Density-matrix conditions for a C₈H₆ non-Kekulé diradical with two squares in the extended Hubbard model

The molecule is C₈H₆, with the SMILES [CH2]C1=C2C(=C1)C=C2[CH2]. Its eight carbons, numbered in that order, have one π orbital each, and the nine bonds are 1–2–3–4–5, 6–7–8, 2–5, 3–7 and 4–6. The Hamiltonian is H = −t Σ hᵢⱼ + U Σ nᵢ↑nᵢ↓ + V Σ (nᵢ − 1)(nⱼ − 1), where hᵢⱼ = Σσ (c†ᵢσ cⱼσ + h.c.) hops along a bond. Here t = 1, U = 3 and V = 0.5 on the bonds, so energies are in units of t.

We bound E₀, the lowest energy of this finite lattice model with eight π electrons and any spin, by minimizing ⟨H⟩ under conditions that every two-electron density matrix obeys. The dual solutions are verified in interval arithmetic.

Bounds are rounded outwards (lower ones down, upper ones up). Gaps, gains and their percentages come from the printed numbers.

The Hückel levels are ±2.524, ±1.414, ±0.792 and 0 (twice), so eight free electrons leave an open shell, with two in the two orbitals at 0. The best determinant found, with Sᶻ = 1, gives E₀ ≤ −5.312 and a Lanczos vector of spin 1 over 4900 determinants gives E₀ ≤ −5.787, a correlation energy of 0.475.

Averaged over spin rotations and the symmetry (1↔8, 2↔7, 5↔6), the one- and two-electron density matrices have 583 distinct entries, which fix ⟨H⟩ and are tied by ⟨Σnᵢ⟩ = 8 and ⟨c†c(Σnᵢ − 8)⟩ = 0. Condition D asks for ⟨A†A⟩ ≥ 0 for every combination A of products cc, which gives blocks of 36 singlet and 28 triplet pairs. Alone, it lets all 28 electron pairs take the ground state of two electrons with the one-body terms divided by 7, after the products of charges are expanded. That energy is at least −0.8993 for a singlet and −0.8638 for a triplet, so E₀ ≥ 4.5 + 28×(−0.8993) = −20.6804. This puts 6.01 electrons in one orbital.

Q does the same for c†c†, and G for c†c less a constant, with 64 charge and 64 spin operators. T1 and T2 ask for ⟨A†A + AA†⟩ ≥ 0 with A made of ccc or of c†cc, in which three-electron terms cancel; T2 has 512 spin-½ and 224 spin-3/2 operators. Symmetry splits the blocks further.

conditions | largest block | seconds | E₀ ≥ | gap/correlation energy
DQ | 21 | 0.5 | −7.144 | 286%
DG | 34 | 1.4 | −6.107 | 67%
DQG | 34 | 1.7 | −6.071 | 60%
DQG + T1 | 85 | 5.0 | −5.923 | 29%
DQG + T2 terms within a bond | 35 | 1.8 | −6.071 | 60%
DQG + T2 terms on any two atoms | 92 | 2.8 | −5.987 | 42%
DQG + T1 + T2 | 260 | 43 | −5.881 | 20%

The optima found violate the missing conditions by these lowest eigenvalues, for A with a unit vector of coefficients over distinct products of spin orbitals.

optimum | Q (singlet, triplet) | G (charge, spin) | T1 (spin ½, 3/2) | T2 (spin ½, 3/2)
D | −2.7, −2.7 | −8.5, −18 | −2.9, −2.9 | −18, −18
DQ | imposed | −0.53, −0.13 | −0.32, −0.16 | −0.61, −0.26
DG | −0.048, −0.0092 | imposed | −0.064, −0.038 | −0.081, −0.043
DQG | imposed | imposed | −0.036, −0.032 | −0.047, −0.040
DQG + T1 | imposed | imposed | imposed | −0.013, −0.015

A most violated T2 operator at the DQG optimum has 1%, 47% and 52% of its weight on one, two and three atoms. Of the 0.190 that T1 and T2 gain together, T1 alone brings 78% and T2 within bonds 0%. Taking one block out of DQG lowers its unrounded bound by 0.956 for G's charge block, 0.188 for G's spin block, 0.034 for D's singlets, 0.034 for Q's singlets, 0.001 for D's triplets and 0.001 for Q's triplets. Some of the uncertified optimal moments compare with the symmetry-averaged trial state's as follows.

moment | DQ | DQG | all five | trial state
⟨n₁↑n₁↓⟩ | 0.068 | 0.093 | 0.096 | 0.100
⟨n₂↑n₂↓⟩ | 0.109 | 0.149 | 0.158 | 0.163
⟨n₃↑n₃↓⟩ | 0.088 | 0.101 | 0.115 | 0.122
⟨n₄↑n₄↓⟩ | 0.099 | 0.143 | 0.150 | 0.158
⟨n₅↑n₅↓⟩ | 0.082 | 0.106 | 0.114 | 0.120
⟨h₁₂⟩ | 1.098 | 1.272 | 1.275 | 1.297
⟨h₂₃⟩ | 0.762 | 0.814 | 0.813 | 0.801
⟨h₂₅⟩ | 0.790 | 0.796 | 0.789 | 0.785
⟨h₃₄⟩ | 0.584 | 0.579 | 0.580 | 0.587
⟨h₄₅⟩ | 0.891 | 1.057 | 1.055 | 1.060
⟨S₁·S₂⟩ | −0.421 | −0.376 | −0.357 | −0.357
⟨S₂·S₃⟩ | −0.210 | −0.162 | −0.169 | −0.155
⟨S₂·S₅⟩ | −0.231 | −0.157 | −0.155 | −0.150
⟨S₃·S₄⟩ | −0.132 | −0.092 | −0.116 | −0.123
natural occupation 3 | 1.655 | 1.810 | 1.782 | 1.786
natural occupation 4 | 1.000 | 1.000 | 1.000 | 1.000
natural occupation 5 | 1.000 | 1.000 | 0.999 | 1.000
natural occupation 6 | 0.345 | 0.190 | 0.219 | 0.214

As the electron number N varies, the first three rungs give these lower bounds.

N | best determinant | trial spin | E₀ ≤ | DQ | DG | DQG | last gap/correlation energy
6 | −6.573 | 0 | −7.244 | −8.256 | −7.456 | −7.435 | 28%
7 | −5.979 | 1/2 | −6.623 | −8.047 | −7.069 | −7.029 | 63%
8 | −5.312 | 1 | −5.787 | −7.144 | −6.107 | −6.071 | 60%
9 | −2.979 | 1/2 | −3.623 | −5.047 | −4.297 | −4.029 | 63%
10 | −0.573 | 0 | −1.244 | −2.256 | −1.806 | −1.435 | 28%